Quantum free energy of a curved valley at T = 1/2

With ħ and Boltzmann's constant 1, H = (p_x² + p_y²)/2 + V on the whole plane, and V = x² + (9/2)y² + (1/4)(x² − 2y)². Bound F = −T ln Z, where Z = tr e^(−H/T).

Bounds are rounded outwards (lower ones down, upper ones up), and the gaps between them come from the printed numbers, unless stated otherwise.

Expanded, V = (1/4)x⁴ − x²y + x² + (11/2)y².

Take a Gaussian state centred at (0, 1/40) with covariances [13/40, 0; 0, 3/20] in position and [8/9, 0; 0, 5/3] in momentum. By Wick, ⟨x⁴⟩ ≈ 0.3169, ⟨x²y⟩ ≈ 0.0081, ⟨x²⟩ ≈ 0.3250 and ⟨y²⟩ ≈ 0.150625, so ⟨H⟩ ≈ 1.2778 + 0.0792 − 0.0081 + 0.3250 + 0.8284 ≈ 2.5023. The covariances' product has eigenvalues (n + ½)² = 1/4, 13/45, and those Bose occupations give the entropy S = Σ[(n + 1)ln(n + 1) − n ln n] ≈ 0.1613. Any state has ⟨H⟩ − TS ≥ F (Gibbs–Bogoliubov), so F ≤ 2.4217.

Oscillator states |n,m⟩ of frequencies 17/10 and 33/10 about (0, 1/20) have ⟨H⟩ ≈ 0.129758n² + 1.53858n + 3.31667m + 2.44137, whose lowest values are 2.441, 4.110, 5.758, 6.038, 7.426, 8.225. By Peierls's inequality their Boltzmann factors sum to at most Z, so all those with n, m ≤ 17 together give F ≤ 2.4229.

From below, V = (7/6)x² + (9/2)y² − (1/3)y − 1/36 + P with P = (1/4)(x² − 2y − 1/3)² ≥ 0. Dropping P lowers every level, and leaves a harmonic well with floor −11/324 at (0, 1/27) and ω² = 7/3, 9. The floor plus Σ T ln(2 sinh(ω/2T)), about −0.0340 + 0.7396 + 1.4988, gives F ≥ 2.2044.

Golden–Thompson, tr e^(A+B) ≤ tr e^A e^B, puts F above its classical value: Z ≤ (T/2π) ∫e^(−V/T). The first factor is 0.07958, and interval arithmetic puts the integral at most 0.63202, so F ≥ 1.4949.

Jensen's inequality for paths about their centroid (Feynman–Hibbs) smears V with variance 1/(12T) = 1/6 into (1/4)x⁴ − x²y + (5/4)x² + (11/2)y² − (1/6)y + 53/48. The same formula then bounds Z from below, with an integral of at least 0.063719, so F ≤ 2.6422.

Another split, picked for its gap in a larger basis, is V = 2x² + (9/2)y² − 2y − 1 + P with P = (1/4)(x² − 2y − 2)². Now keep P, and let Π project on the harmonic well's states of few quanta. The levels of ΠHΠ bound F from above. Replacing P by the smaller PΠ(ΠPΠ)⁻¹ΠP (Bazley–Fox) bounds it from below, and changes only finitely many harmonic levels, so the rest sum exactly. Gaps are relative to the estimated mean energy above V's minimum, Δ ≈ 2.50.
quanta | states | F ≥ | F ≤ | gap/Δ | time
1 | 3 | 2.405 | 2.441 | 1.4% | <0.01 s
2 | 6 | 2.4134 | 2.4170 | 0.14% | <0.01 s
4 | 15 | 2.41387 | 2.41428 | 0.016% | <0.01 s
6 | 28 | 2.413914 | 2.413929 | 0.00060% | 0.01 s
8 | 45 | 2.4139157 | 2.4139173 | 6.4×10⁻⁵% | 0.02 s
12 | 91 | 2.4139159 | 2.4139160 | 4.0×10⁻⁶% | 0.04 s
With 15 states the first levels lie in [2.4331, 2.4334], [4.084, 4.089], [5.651, 5.658], [6.01, 6.05], [7.28, 7.30], [8.01, 8.09]. With the first split, 45 states would leave an unrounded gap of 0.00031% of Δ.

These are the bounds on F over a range of temperatures, with each simple method's parameters chosen anew.
T | harmonic: F ≥ | classical: F ≥ | 91 states | Gaussian: F ≤ | Peierls: F ≤ | Hibbs: F ≤
1 | 1.932 | 1.643 | [2.190, 2.191] | 2.212 | 2.213 | 2.232
1/2 | 2.204 | 1.494 | [2.413, 2.414] | 2.422 | 2.423 | 2.643
1/4 | 2.229 | 1.087 | [2.432, 2.433] | 2.442 | 2.439 | 3.377
1/8 | 2.229 | 0.715 | [2.433, 2.434] | 2.442 | 2.440 | 5.402